Two-electron density-matrix bounds for SiO₂⁻, (9e, 8o)

The model geometry is C2v, with these bond lengths in Å: each Si–O 1.57. Angle: O1–Si–O2 137°. H is the Coulomb Hamiltonian of 9 electrons in the 8 natural orbitals of a ²A₁ CASSCF/cc-pVTZ solution, with 11 inner orbitals (5 a₁, 2 b₁, 4 b₂) kept full. This finite model is defined by its integrals in double precision, and its lower bounds say nothing about the continuum.

Orbitals (C2v labels; main atomic weights; outer means beyond the valence shells):
1 (a₁): in-plane π(Si–O); O 2p 81%, Si 3p 17%
2 (a₁): σ(Si–O); O 2p 62%, Si 3s 32%
3 (b₂): σ(Si–O); O 2p 83%, Si 3p 12%
4 (a₂): nonbonding π; O 2p 97%
5 (a₁): σ*(Si–O); Si 3s 39%, Si 3p 32%
6 (b₁): π*(Si–O); Si 3p 62%, O 2p 26%, non-valence 12%
7 (a₁): σ*(Si–O); Si 3p 35%, Si 3s 23%, O 2p 20%, non-valence 16%
8 (b₂): partly outer

The determinant Φ with occupations |22221000⟩ and unpaired spins up lies at −438.7601 hartree. E is H's lowest doublet eigenvalue, in millihartree (mEh) from there, and −E will be called the correlation energy. How closely does each positivity condition bound E, and what does it forbid?

Energy bounds are rounded outwards (lower ones down, upper ones up). The gaps and percentages that follow come from the printed numbers, and are rounded down where marked ≥.

⟨H⟩ is linear in the one- and two-electron density matrices (the moments), so its minimum under conditions that every state obeys is a lower bound, here certified in interval arithmetic. The minimizing moments are called the optimum. With annihilators a, occupations n = a†a and their total N, ⟨B†B⟩ ≥ 0 for any linear combination B of monomials aa (D), a†a† (Q) or a†a (G). For aaa (T1) or a†aa (T2), the three-electron terms cancel in ⟨B†B + BB†⟩ ≥ 0. With S_z = S = 1/2, the sum rules are ⟨X(N↑ − 5)⟩ = ⟨X(N↓ − 4)⟩ = ⟨XS₊⟩ = 0 for X = 1 or a†a. They fix 10 ↑↑, 20 ↑↓ and 6 ↓↓ electron pairs, and 3, 12 and 6 hole pairs. The 840 distinct moments fill blocks of these sizes.
operators | A₁ | A₂ | B₁ | B₂
D, Q, ΔS_z = 0 | 22 | 12 | 12 | 18
D, Q, ΔS_z = ±1 | 7 | 6 | 6 | 9
G, ΔS_z = 0 | 44 | 24 | 24 | 36
G, ΔS_z = ±1 | 22 | 12 | 12 | 18
T1, ΔS_z = ±1/2 | 58 | 52 | 52 | 62
T1, ΔS_z = ±3/2 | 10 | 15 | 15 | 16
T2, ΔS_z = ±1/2 | 206 | 164 | 164 | 202
T2, ΔS_z = ±3/2 | 58 | 52 | 52 | 62

H couples Φ by V = 163 mEh to a function with occupations |22111110⟩ that lies Δ = 1591 above it, so those two alone reach about Δ/2 − √(V² + Δ²/4) = −17. Full CI (608 ²A₁ functions) gives a state Ψ with the leading weights |22221000⟩ 0.962, |22111110⟩ 0.0073, |22201200⟩ 0.0069, |21121011⟩ 0.0042, |22021020⟩ 0.0026, |22112100⟩ 0.0024 and occupations 1.996, 1.986, 1.973, 1.973, 1.004, 0.028, 0.027, 0.014. Ψ proves E ≤ −68.960 and is numerically exact, so a lower bound's gap to that is its own slack. Among cheaper upper bounds, CISD (75 functions) gives −66.8, CISDT (254 functions) gives −67.55 and CISDTQ (472 functions) gives −68.941, with excitations counted by orbital occupations.

In the ladder, Pauli caps each spin orbital at one electron. An eigenvalue is the least value of a condition's mean square over B with coefficients of norm 1, and the last column has those below −10⁻⁵ of the next two conditions, at each optimum.
conditions | E ≥ | gap | gap over −E | seconds | eigenvalues
D | −8899 | 8830.04 | 12805% | 0.4 | Q −3.5, G −16
D+Pauli | −4150 | 4081.04 | 5918% | 0.4 | Q −1.0, G −6.6
DQ | −334 | 265.04 | 384% | 0.4 | G −0.63, T1 −0.20
DG | −78.45 | 9.49 | 14% | 0.5 | Q −0.018, T1 −0.016
DQG | −75.09 | 6.13 | 8.9% | 0.6 | T1 −0.0035, T2 −0.0049
DQG+T1 | −71.51 | 2.55 | 3.7% | 1.1 | T2 −0.0014
DQG+T2 | −69.187 | 0.227 | 0.33% | 7.0 | –
DQG+T1+T2 | −69.187 | 0.227 | 0.33% | 9.4 | –

D alone lets orbital 3 [σ(Si–O)] hold 4.12 electrons, and Pauli closes 54% of the D gap.

The D+Pauli optimum violates Q, for example on orbitals 1 [in-plane π(Si–O)] and 3 [σ(Si–O)]. For B = a†₁↑a†₃↓, B†B = (1−n₁↑)(1−n₃↓) = 1 − n₁↑ − n₃↓ + n₁↑n₃↓ has the rounded mean 0.000 in Ψ, but −0.867 in that optimum. In all, Q closes 94% of the D+Pauli gap. Imposing this inequality alone gives E ≥ −4086, or 1.7% of the gain from Q. All of Q on these 2 orbitals gives E ≥ −4008, or 3.7% of that gain.

The DQ optimum violates G, for example on orbital 6 [π*(Si–O)]. For B = a†₆↑a₆↓, B†B = (1−n₆↑)n₆↓ = n₆↓ − n₆↑n₆↓ has the mean 0.006 in Ψ, but −0.050 in that optimum. In all, G closes 98% of the DQ gap. Imposing this inequality alone gives E ≥ −330, or 1.5% of the gain from G.

The DG optimum violates Q, for example on orbitals 4 [nonbonding π] and 6 [π*(Si–O)]. Take B₁ = a†₆↑a†₆↓ and B₂ = a†₄↑a†₄↓.
rounded mean of | Ψ | DG
B₁†B₁ = (1−n₆↑)(1−n₆↓) = 1 − n₆↑ − n₆↓ + n₆↑n₆↓ | 0.9797 | 0.9769
B₂†B₂ = (1−n₄↑)(1−n₄↓) = 1 − n₄↑ − n₄↓ + n₄↑n₄↓ | 0.0073 | 0.0049
B₁†B₂ = a₆↓a₆↑a†₄↑a†₄↓ = a†₄↑a†₄↓a₆↓a₆↑ | −0.0835 | −0.0902
In the last column the cross term's size exceeds the Cauchy–Schwarz limit √(0.9769×0.0049) = 0.0692. For B = B₁ + 8B₂, ⟨B†B⟩ = 0.9769 + 64×0.0049 − 16×0.0902 = −0.1527, against 0.1109 in Ψ. In all, Q closes 35% of the DG gap. Imposing this 2×2 block alone gives E ≥ −78.17, or 8.3% of the gain from Q. All of Q on these 2 orbitals gives E ≥ −78.11, or 10% of that gain.

The DQG optimum violates T1, for example on orbitals 3 [σ(Si–O)], 4 [nonbonding π] and 6 [π*(Si–O)]. For B = a₆↓a₄↓a₃↓ (braces are anticommutators), {B†, B} = n₃↓n₄↓n₆↓ + (1−n₃↓)(1−n₄↓)(1−n₆↓) = 1 − n₃↓ − n₄↓ − n₆↓ + n₃↓n₄↓ + n₃↓n₆↓ + n₄↓n₆↓ has the mean 0.0003 in Ψ, but −0.0011 in that optimum. In all, T1 closes 58% of the DQG gap. Imposing this inequality alone gives E ≥ −75.07, or 0.6% of the gain from T1. All of T1 on these 3 orbitals gives E ≥ −75.04, or 1.4% of that gain.

The DQG optimum violates T2, for example on orbitals 4 [nonbonding π], 6 [π*(Si–O)] and 7 [σ*(Si–O)]. For B = a†₇↓a₆↓a₄↓, {B†, B} = n₄↓n₆↓(1−n₇↓) + (1−n₄↓)(1−n₆↓)n₇↓ = n₇↓ + n₄↓n₆↓ − n₄↓n₇↓ − n₆↓n₇↓ has the mean 0.0006 in Ψ, but −0.0012 in that optimum. In all, T2 closes 96% of the DQG gap. Imposing this inequality alone gives E ≥ −75.05, or 0.7% of the gain from T2. All of T2 on these 3 orbitals gives E ≥ −74.95, or 2.4% of that gain.

The DQG+T1 optimum violates T2, for example on orbitals 3 [σ(Si–O)], 4 [nonbonding π], 6 [π*(Si–O)] and 7 [σ*(Si–O)]. Take B₁ = a†₃↑a₄↓a₄↑ and B₂ = a†₇↓a₆↓a₄↓.
rounded mean of | Ψ | DQG+T1
{B₁†, B₁} = (1−n₃↑)n₄↑n₄↓ + n₃↑(1−n₄↑)(1−n₄↓) = n₃↑ − n₃↑n₄↑ − n₃↑n₄↓ + n₄↑n₄↓ | 0.015209 | 0.015689
{B₂†, B₂} = n₄↓n₆↓(1−n₇↓) + (1−n₄↓)(1−n₆↓)n₇↓ | 0.000575 | 0.000289
{B₁†, B₂} = −[n₄↓ + (1−n₄↓)]a†₄↑a†₇↓a₆↓a₃↑ = −a†₄↑a†₇↓a₆↓a₃↑ | 0.001653 | 0.002230
In the last column the cross term's size exceeds the Cauchy–Schwarz limit √(0.015689×0.000289) = 0.002129. For B = B₁ − 6B₂, ⟨B†B + BB†⟩ = 0.015689 + 36×0.000289 − 12×0.002230 = −0.000667, against 0.016073 in Ψ. In all, T2 closes 91% of the DQG+T1 gap. Imposing this 2×2 block alone gains next to nothing. All of T2 on these 4 orbitals gains next to nothing.

The optima's moments, here and above, are uncertified. In this selection, n with no arrow counts both spins, and S is an orbital's spin.
rounded mean of | Ψ | DQG+T1+T2 | DQG+T1 | DQG | DQ
n₁ | 1.996 | 1.996 | 1.995 | 1.994 | 1.844
n₂ | 1.986 | 1.985 | 1.984 | 1.983 | 1.906
n₃ | 1.973 | 1.972 | 1.971 | 1.970 | 1.822
n₄ | 1.973 | 1.972 | 1.970 | 1.968 | 1.829
n₅ | 1.004 | 1.004 | 1.005 | 1.006 | 1.137
n₆ | 0.028 | 0.028 | 0.031 | 0.035 | 0.178
n₇ | 0.027 | 0.027 | 0.029 | 0.029 | 0.190
n₈ | 0.014 | 0.014 | 0.014 | 0.015 | 0.092
a†₆↑a†₆↓a₄↓a₄↑ | −0.083 | −0.084 | −0.087 | −0.087 | −0.300
a†₇↑a†₇↓a₃↓a₃↑ | −0.051 | −0.051 | −0.050 | −0.047 | −0.179
a†₇↑a†₇↓a₂↓a₂↑ | −0.040 | −0.040 | −0.043 | −0.046 | −0.059
S₄·S₆ | −0.009 | −0.009 | −0.009 | −0.010 | 0.014
S₃·S₇ | −0.005 | −0.005 | −0.005 | −0.006 | 0.011

So −69.187 ≤ E ≤ −68.960. CISD provably holds at least 66.8/75.09 ≥ 88.9% of the correlation energy by DQG, and 66.8/69.187 ≥ 96.5% by DQG+T1+T2.